Ranking eight arrangements of He₂H₃⁵⁺ at R = 1.5 bohr

Two electrons (three for doublets and quartets) move in the continuum around fixed charges Z = 2, 2, 1, 1 and 1. In atomic units Ĥ is the sum of h = −∇²/2 − ΣZ/r for each electron and the Coulomb energies among the electrons and among the centres. With R = 1.5, the shapes are:
(a) H(1), He(1), H(2), He(2) and H(3) lie on a line in that order, with spacing R (D∞h)
(b) H(1), He(1), He(2), H(2) and H(3) lie on a line in that order, with spacing R (C∞v)
(c) He(1), H(1), H(2), H(3) and He(2) lie on a line in that order, with spacing R (D∞h)
(d) He(1), H(1), H(2), He(2) and H(3) lie on a line in that order, with spacing R (C∞v)
(e) He(1), H(1), He(2), H(2) and H(3) lie on a line in that order, with spacing R (C∞v)
(f) He(1), He(2), H(1), H(2) and H(3) lie on a line in that order, with spacing R (C∞v)
(g) H(1) and H(2) are the poles of a trigonal bipyramid with every edge R, and He(1), He(2) and H(3) go round its equator (C2v, with H(1) at (0, 1.22, 0.12))
(h) He(1) and He(2) are the poles of a trigonal bipyramid with every edge R, and H(1), H(2) and H(3) go round its equator (D3h)
How are their lowest singlets, triplets, doublets and quartets ordered?

Bounds are rounded outwards (lower ones down, upper ones up). Widths come from the printed bounds.

Each shape's own Coulomb energy, and certified bounds on its lowest one-electron levels, are:

shape | centres' energy | lower bounds on the levels of h
(a) | 4·2/1.5 + 2·1/3 + 4/3 + 2·2/4.5 + 1/6 ≈ 8.389 | 1σg −4.329, 1σu −4.179, 2σg −3.085
(b) | 1/1.5 + 2·2/1.5 + 4/1.5 + 3·2/3 + 1/4.5 + 2/4.5 + 1/6 ≈ 8.833 | 1σ −4.883, 2σ −4.150, 3σ −2.979
(c) | 2·1/1.5 + 2·2/1.5 + 1/3 + 2·2/3 + 2·2/4.5 + 4/6 ≈ 7.222 | 1σg −3.658, 1σu −3.640, 2σg −3.102
(d) | 1/1.5 + 3·2/1.5 + 1/3 + 2·2/3 + 1/4.5 + 4/4.5 + 2/6 ≈ 7.778 | 1σ −4.155, 2σ −3.724, 3σ −3.148
(e) | 1/1.5 + 3·2/1.5 + 1/3 + 2/3 + 4/3 + 1/4.5 + 2/4.5 + 2/6 = 8 | 1σ −4.366, 2σ −3.824, 3σ −3.029
(f) | 2·1/1.5 + 2/1.5 + 4/1.5 + 1/3 + 2·2/3 + 2·2/4.5 + 2/6 ≈ 8.222 | 1σ −4.667, 2σ −3.797, 3σ −3.086
(g) | 2·1/1.5 + 6·2/1.5 + 4/1.5 + 1/2.449 ≈ 12.408 | 1a₁ −5.849, 1b₁ −4.738, 1b₂ −3.881
(h) | 3·1/1.5 + 6·2/1.5 + 4/2.449 ≈ 11.633 | 1a₁′ −5.331, 1a₂″ −4.726, 2a₁′ −3.560

The electrons' repulsion is positive, so filling those levels gives a lower bound, called bare. Bazley's bound restores part of the repulsion, by the Cauchy–Schwarz inequality 1/r₁₂ ≥ (Q r₁₂ Q)⁻¹ on a set Q of orbital pairs. Correlated Gaussians give the upper bound. If that lies below Bazley's bound ρ on the next level of the same symmetry (or a later one, if several are treated together), their residual, weighted by the inverse kinetic energy, gives a third lower bound (Temple and Lehmann). The lowest singlet has no node and so is totally symmetric, while for other spins the lower bounds are taken over every symmetry and Gaussians are tried in the likeliest. The leading configurations' weights are uncertified. Energies below include the centres' own, unrounded. Each enclosure's width is divided by the difference between the table's highest and lowest upper bounds, and braces group chains of overlapping enclosures.

singlet | lowest found | bare | Bazley | best enclosure | width
(a) | ¹Σg⁺ (1σg)² 67% | −0.270 | 0.213 | [0.2203106, 0.2203430] | 0.0017%
(b) | ¹Σ⁺ (1σ)² 93% | −0.933 | −0.045 | [−0.005812, −0.005652] | 0.0084%
(c) | ¹Σg⁺ (1σg)² 52% | −0.094 | 0.114 | [0.1167316, 0.1167541] | 0.0012%
(d) | ¹Σ⁺ 1σ 2σ 96% | −0.533 | 0.146 | [0.173484, 0.174173] | 0.036%
(e) | ¹Σ⁺ 1σ 2σ 60% | −0.732 | 0.110 | [0.13139, 0.13251] | 0.059%
(f) | ¹Σ⁺ (1σ)² 92% | −1.112 | −0.180 | [−0.126779, −0.126627] | 0.0080%
(g) | ¹A₁ (1a₁)² 97% | 0.710 | 1.659 | [1.697426, 1.697562] | 0.0072%
(h) | ¹A₁′ (1a₁′)² 94% | 0.970 | 1.739 | [1.768946, 1.769057] | 0.0059%

So (f) < (b) < (c) < (e) < (d) < (a) < (g) < (h), with (f) the lowest of these by at least 0.120815. Of 28 comparisons with the upper bounds, the bare bounds settle 13, Bazley's 27 and the best 28. Without the centres' energy the order is (g) < (h) < (b) < (f) < (a) < (e) < (d) < (c).

triplet | lowest found | bare | Bazley | best enclosure | width
(a) | ³Σu⁺ 1σg 1σu 99% | −0.120 | 0.240 | [0.24462227, 0.24462985] | 0.00032%
(b) | ³Σ⁺ 1σ 2σ 99% | −0.200 | 0.389 | [0.402061, 0.402180] | 0.0050%
(c) | ³Σu⁺ 1σg 1σu over 99% | −0.076 | 0.115 | [0.1170529, 0.1170659] | 0.00054%
(d) | ³Σ⁺ 1σ 2σ 99% | −0.102 | 0.150 | [0.177280, 0.177435] | 0.0065%
(e) | ³Σ⁺ 1σ 2σ 99% | −0.190 | 0.185 | [0.195057, 0.195180] | 0.0052%
(f) | ³Σ⁺ 1σ 2σ 98% | −0.242 | 0.341 | [0.359497, 0.359766] | 0.011%
(g) | ³B₁ 1a₁ 1b₁ over 99% | 1.821 | 2.490 | [2.5025611, 2.5025756] | 0.00061%
(h) | ³A₂″ 1a₁′ 1a₂″ 99% | 1.575 | 2.098 | [2.1102324, 2.1102564] | 0.0010%

So (c) < (d) < (e) < (a) < (f) < (b) < (h) < (g), with (c) the lowest of these by at least 0.0602141. Of 28 comparisons with the upper bounds, the bare bounds settle 12, Bazley's 28 and the best 28. Without the centres' energy the order is (g) < (h) < (b) < (a) < (f) < (e) < (d) < (c).

doublet | lowest found | bare | Bazley | best enclosure | width
(a) | ²Σu⁺ | −4.449 | −2.725 | [−2.6684, −2.6410] | 2.2%
(b) | ²Σ⁺ | −5.083 | −2.780 | [−2.7407, −2.6874] | 4.2%
(c) | ²Σu⁺ | −3.734 | −2.520 | [−2.4883, −2.4552] | 2.6%
(d) | ²Σ⁺ | −4.257 | −2.750 | [−2.7076, −2.6432] | 5.1%
(e) | ²Σ⁺ | −4.556 | −2.793 | [−2.7458, −2.7073] | 3.0%
(f) | ²Σ⁺ | −4.909 | −2.701 | [−2.701, −2.607] | 7.4%
(g) | ²B₁ | −4.028 | −1.527 | [−1.4479, −1.4362] | 0.92%
(h) | ²A₂″ | −3.756 | −1.695 | [−1.6224, −1.6003] | 1.7%

So {(e), (b), (d), (f), (a)} < (c) < (h) < (g). Within braces, (e) lies below (f) and (a); (b) lies below (a). Of 28 comparisons with the upper bounds, the bare bounds settle 0, Bazley's 19 and the best 21. Without the centres' energy the order is (g) < (h) < (b) < (a) < (f) < (e) < (d) < (c).

quartet | lowest found | bare | Bazley | best enclosure | width
(a) | ⁴Σu⁺ | −3.205 | −1.827 | [−1.827, −1.7976] | 1.4%
(b) | ⁴Σ⁺ | −3.179 | −1.733 | [−1.733, −1.7059] | 1.3%
(c) | ⁴Σu⁺ | −3.178 | −2.271 | [−2.25740, −2.25562] | 0.083%
(d) | ⁴Σ⁺ | −3.250 | −2.132 | [−2.0960, −2.0749] | 0.98%
(e) | ⁴Σ⁺ | −3.219 | −2.000 | [−2.000, −1.9749] | 1.2%
(f) | ⁴Σ⁺ | −3.328 | −1.993 | [−1.9862, −1.9625] | 1.1%
(g) | ⁴A₂ | −2.060 | −0.135 | [−0.120, −0.10045] | 0.91%
(h) | ⁴A₂″ | −1.985 | −0.302 | [−0.2709, −0.2463] | 1.1%

So (c) < (d) < {(e), (f)} < (a) < (b) < (h) < (g), with (c) the lowest of these by at least 0.15962. Of 28 comparisons with the upper bounds, the bare bounds settle 4, Bazley's 27 and the best 27. Without the centres' energy the order is (g) < (h) < (b) < {(a), (f)} < (e) < (d) < (c).